A particle in a polyiamond of 22 triangles

·· ·· ·· ·· ▲A ·· ·· ·· ··
·· ·· ·· ▲B ▼C ▲D ·· ▲E ▼F
·· ·· ▲G ▼H ▲I ▼J ▲K ▼L ··
▼M ▲N ▼O ▲P ▼Q ▲R ▼S ▲T ··
▲U ▼V ·· ·· ·· ·· ·· ·· ··

These equilateral triangles of side 1 are joined along their common edges. Bound the lowest eigenvalue λ₁ of the continuum −∇² with hard walls. How fast do the bounds converge?

Bounds are rounded outwards (lower ones down, upper ones up), and the tabulated levels μ are rounded down. Gaps and errors come from the printed numbers.

The area is 11√3/2, so Faber–Krahn gives λ₁ ≥ 1.907. Along the three lattice directions, chord lengths ℓ are at most (4, 4, 3) in S; (5, 3, 3) in H; (4, 3, 3) in J, K, Q and R. Each chord costs at least π²/ℓ², |∇ψ|² is 2/3 of the three squared derivatives' sum, and no triangle, listed or not, has a smaller Σ1/ℓ² than the first, so λ₁ ≥ (2π²/3)(1/16 + 1/16 + 1/9) ≥ 1.553.

Crouzeix–Raviart functions are linear on each triangle and match only at edge midpoints. Their lowest level μ obeys μu = 16u − 4s, where s sums u over the other edges of an edge's two triangles. By Collatz–Wielandt, the largest s/u for any positive u on the 24 inner edges bounds μ from below:

edge | u | s | s/u ≤
AC | 21 | 33 + 36 = 69 | 3.286
BC | 33 | 21 + 53 + 36 = 110 | 3.334
BH | 53 | 33 + 54 + 88 = 175 | 3.302
CD | 36 | 21 + 33 + 65 = 119 | 3.306
DJ | 65 | 36 + 97 + 82 = 215 | 3.308
EF | 6 | 17 | 2.834
EL | 17 | 6 + 49 = 55 | 3.236
GH | 54 | 53 + 37 + 88 = 178 | 3.297
GO | 37 | 54 + 31 + 37 = 122 | 3.298
HI | 88 | 53 + 54 + 97 + 89 = 293 | 3.330
IJ | 97 | 65 + 88 + 89 + 82 = 324 | 3.341
IQ | 89 | 88 + 97 + 55 + 57 = 297 | 3.338
JK | 82 | 65 + 97 + 49 + 63 = 274 | 3.342
KL | 49 | 17 + 82 + 63 = 162 | 3.307
KS | 63 | 82 + 49 + 46 + 33 = 210 | 3.334
MN | 14 | 31 + 15 = 46 | 3.286
NO | 31 | 37 + 14 + 15 + 37 = 103 | 3.323
NV | 15 | 14 + 31 + 5 = 50 | 3.334
OP | 37 | 37 + 31 + 55 = 123 | 3.325
PQ | 55 | 89 + 37 + 57 = 183 | 3.328
QR | 57 | 89 + 55 + 46 = 190 | 3.334
RS | 46 | 63 + 57 + 33 = 153 | 3.327
ST | 33 | 63 + 46 = 109 | 3.304
UV | 5 | 15 | 3.000

So μ ≥ 16 − 4×137/41 = 108/41, from JK. Liu's bound 1/λ₁ ≤ 1/μ + (0.1893h)² allows for what such functions miss on triangles of side h. With h = 1 it gives λ₁ ≥ 2.406. From above, take a continuous piecewise linear ψ with these values on the lattice with h = 1/2, where dots lie on the wall:

                     ·
                   ·   ·
                 ·   3   ·       ·   ·   ·
               ·   8   8   ·   ·   0   ·
             ·  11  16  12   ·   1   ·
           ·  11  19  20  13   5   ·
 ·   ·   ·   8  16  20  17  10   ·
   ·   1   4   8  11  12   9   4   ·
     ·   1   ·   ·   ·   ·   ·   ·   ·
   ·   0   ·
 ·   ·   ·

With Σψ² = 3288 and Σψψ′ = 7988 over neighbouring pairs, λ₁ ≤ 32(9864 − 7988)/(9864 + 7988) ≤ 3.363. On finer meshes, the same two methods give:

h | edges | μ | lower | upper | gap/upper | time
1/2 | 114 | 2.97454 | 2.8973 | 3.3575 | 14% | 7 ms
1/4 | 492 | 3.0637 | 3.0428 | 3.1871 | 4.5% | 10 ms
1/8 | 2040 | 3.094446 | 3.08909 | 3.13718 | 1.5% | 30 ms
1/16 | 8304 | 3.10560 | 3.10425 | 3.12131 | 0.55% | 0.2 s (also bounding λ₂ to λ₅)

Given λ₂ ≥ 6.74 from the last mesh, Lehmann–Goerisch with 2009 quartic functions narrows this to 3.112647 ≤ λ₁ ≤ 3.112705.

Against λ₁ ≈ 3.11268, halving h divides the lower bound's error by 3.08, 2.96 and 2.80 in turn, and the upper bound's by 3.29, 3.04 and 2.84. The widest corner is 300°, where ψ grows as r^(3/5), so the factor should tend to 2^(6/5) = 2.30 rather than 4.